Contact forces on a line: energy bounds for AABB and AAABB with masses 3 : 2

Particles on a continuous line, at zero total momentum, have H = Σpᵢ²/2mᵢ − Σgᵢⱼ δ(xᵢ − xⱼ), with ħ = 1, masses m_A = 3 and m_B = 2, and couplings g_AA = 0, g_AB = 1 and g_BB = −1. Like particles are bosons. Bound the bottom E of the spectrum of AABB and AAABB, and test its stability.

Bounds given as decimals are rounded outwards (lower ones down, upper ones up), and decimal values of ε down. Percentages come from the printed numbers.

Pairs. If the kinetic energy is shared out as Σaᵢⱼpᵢⱼ², with pᵢⱼ conjugate to xᵢ − xⱼ, each attractive pair contributes at least −g²/4a. With μ the reduced mass, the naive a = 1/[2μ(N − 1)], for N particles, drops the pairs' overall motion, and Hall and Post's a = (mᵢ + mⱼ)/(2μΣm) does not. Their optimized version also mixes spectators' momenta into each pᵢⱼ (particles are numbered alphabetically). Percentages are gaps to the best upper bound, relative to its size.
For AABB, the attractive pairs AB get a = 5/36 and E ≥ 4 × (−9/5) = −36/5 (231%), or a = 5/24 and E ≥ 4 × (−6/5) = −24/5 (120%). With p₁₃ = (p₁ − p₃)/2 − (1/40)p₂ + (23/160)p₄, the shares can be a = 0.3015, rounded down, and E ≥ −3.317 (52%).
For AAABB, the attractive pairs AB get a = 5/48 and E ≥ 6 × (−12/5) = −72/5 (270%), or a = 25/156 and E ≥ 6 × (−39/25) = −234/25 (141%). With p₁₄ = (p₁ − p₄)/2 − (23/350)(p₂ + p₃) + (23/350)p₅, the shares can be a = 0.2603, rounded down, and E ≥ −5.763 (48%).

Orderings. Cut space into the orderings of the particles, and split each contact's g into shares y and y′ for the two orderings that meet there. In one ordering, give the particles numbers u that step up by y from left to right. Completing the squares |∂ᵢΨ + 2mᵢuᵢΨ|², with Σmu shifted to 0, absorbs those shares and leaves the energy ε = −2[Σmu² − (Σmu)²/Σm], so E ≥ min ε. One choice is y = g/2. Another is Barta's, 2mᵢuᵢ = −∂ᵢ ln ψ for ψ = exp(−Σκᵢⱼ|xᵢ − xⱼ|) with κ = μg, and then ε is ψ's local energy. Mirror images are counted together.
For AABB, κ = 0 (AA), 6/5 (AB) and −1 (BB).
ordering | ε for y = g/2 | 2mu from ψ | its ε
AABB | −4/5 | −12/5, −12/5, 17/5, 7/5 | −53/10
ABAB | −31/5 | −12/5, 1, 0, 7/5 | −17/10
ABBA | −5/4 | −12/5, 1, −1, 12/5 | −121/50
BAAB | −2 | −7/5, 0, 0, 7/5 | −49/50
Halving is limited by ABAB, where u = (0, 1/2, 1, 3/2) and E ≥ −2[8 − 7²/10] = −31/5 (185%). Barta's choice is limited by AABB, and gives E ≥ −53/10 (143%).
For AAABB, κ = 0 (AA), 6/5 (AB) and −1 (BB).
ordering | ε for y = g/2 | 2mu from ψ | its ε
AAABB | −11/13 | −12/5, −12/5, −12/5, 23/5, 13/5 | −493/50
AABAB | −110/13 | −12/5, −12/5, 11/5, 0, 13/5 | −241/50
AABBA | −20/13 | −12/5, −12/5, 11/5, 1/5, 12/5 | −41/10
ABAAB | −86/13 | −12/5, −1/5, 0, 0, 13/5 | −133/50
ABABA | −14 | −12/5, −1/5, 0, 1/5, 12/5 | −97/50
BAAAB | −2 | −13/5, 0, 0, 0, 13/5 | −169/50
Halving is limited by ABABA, where u = (0, 1/2, 1, 3/2, 2) and E ≥ −2[20 − 13²/13] = −14 (260%). Barta's choice is limited by AAABB, and gives E ≥ −493/50 (153%).

Best shares. Maximizing min ε, with y + y′ ≥ g at each contact, is a convex problem, whose solution is rounded here. The last column compares its multipliers with the orderings' probabilities in the best one-term trial state, each rounded so that they add up to 1. For AABB:
ordering | y | ε | probability
AABB | 0, 0.87, −0.5 | −2.346 | 0.311 / 0.188
ABAB | 0.46, 0.13, 0.36 | −2.332 | 0.335 / 0.394
ABBA | 0.64, −0.5, 0.64 | −2.326 | 0.140 / 0.140
BAAB | 0.54, 0, 0.54 | −2.333 | 0.214 / 0.278
So E ≥ −2.346, and with six decimals in y, E ≥ −2.336 (7.3%, 0.06 s).
For AAABB:
ordering | y | ε | probability
AAABB | 0, 0, 1.05, −0.5 | −4.045 | 0.170 / 0.095
AABAB | 0, 0.65, −0.05, 0.45 | −4.100 | 0.200 / 0.181
AABBA | 0, 0.83, −0.5, 0.55 | −4.053 | 0.172 / 0.181
ABAAB | 0.29, 0.35, 0, 0.6 | −4.078 | 0.232 / 0.271
ABABA | 0.4, 0.17, 0.17, 0.4 | −4.130 | 0.097 / 0.136
BAAAB | 0.71, 0, 0, 0.71 | −4.033 | 0.129 / 0.136
So E ≥ −4.130, and with six decimals in y, E ≥ −4.072 (4.7%, 0.03 s).

Upper bounds. The state exp(−Σ c × gap between neighbours) is continuous if each rate c depends only on the two groups that the gap separates, and an ordering then has weight Π1/c, as does its mirror image.
For AABB, ψ has c = 12/5 (A|ABB), 7/5 (B|AAB), 24/5 (AA|BB) and 7/5 (AB|AB), and the weighted mean of its ε gives E ≤ −161/82. Rates (2.4, 1.7, 4.2, 2) give −2.126, and a sum of six such terms gives −2.178 (1.2 s).
For AAABB, ψ has c = 12/5 (A|AABB), 13/5 (B|AAAB), 24/5 (AA|ABB), 13/5 (AB|AAB) and 36/5 (BB|AAA), and the weighted mean of its ε gives E ≤ −3.671. Rates (2.7, 2.7, 4.8, 3.2, 6.1) give −3.836, and a sum of six such terms gives −3.890 (4.4 s).

Result. The same method bounds the fragments, whose energies are the break-up thresholds. For AABB, −2.336 ≤ E ≤ −2.178. The thresholds obey E(AAB) ≥ −1.334, E(AB) + E(AB) ≥ −1.200, E(ABB) ≥ −1.002 and E(BB) + E(AA) ≥ 0, so AABB is stable by at least 0.84. For AAABB, −4.072 ≤ E ≤ −3.890. The thresholds obey E(AABB) ≥ −2.336, E(AAAB) ≥ −2.146, E(AAB) + E(AB) ≥ −1.934 and E(ABB) + E(AA) ≥ −1.002, and the rest are no lower than the last, so AAABB is stable by at least 1.5.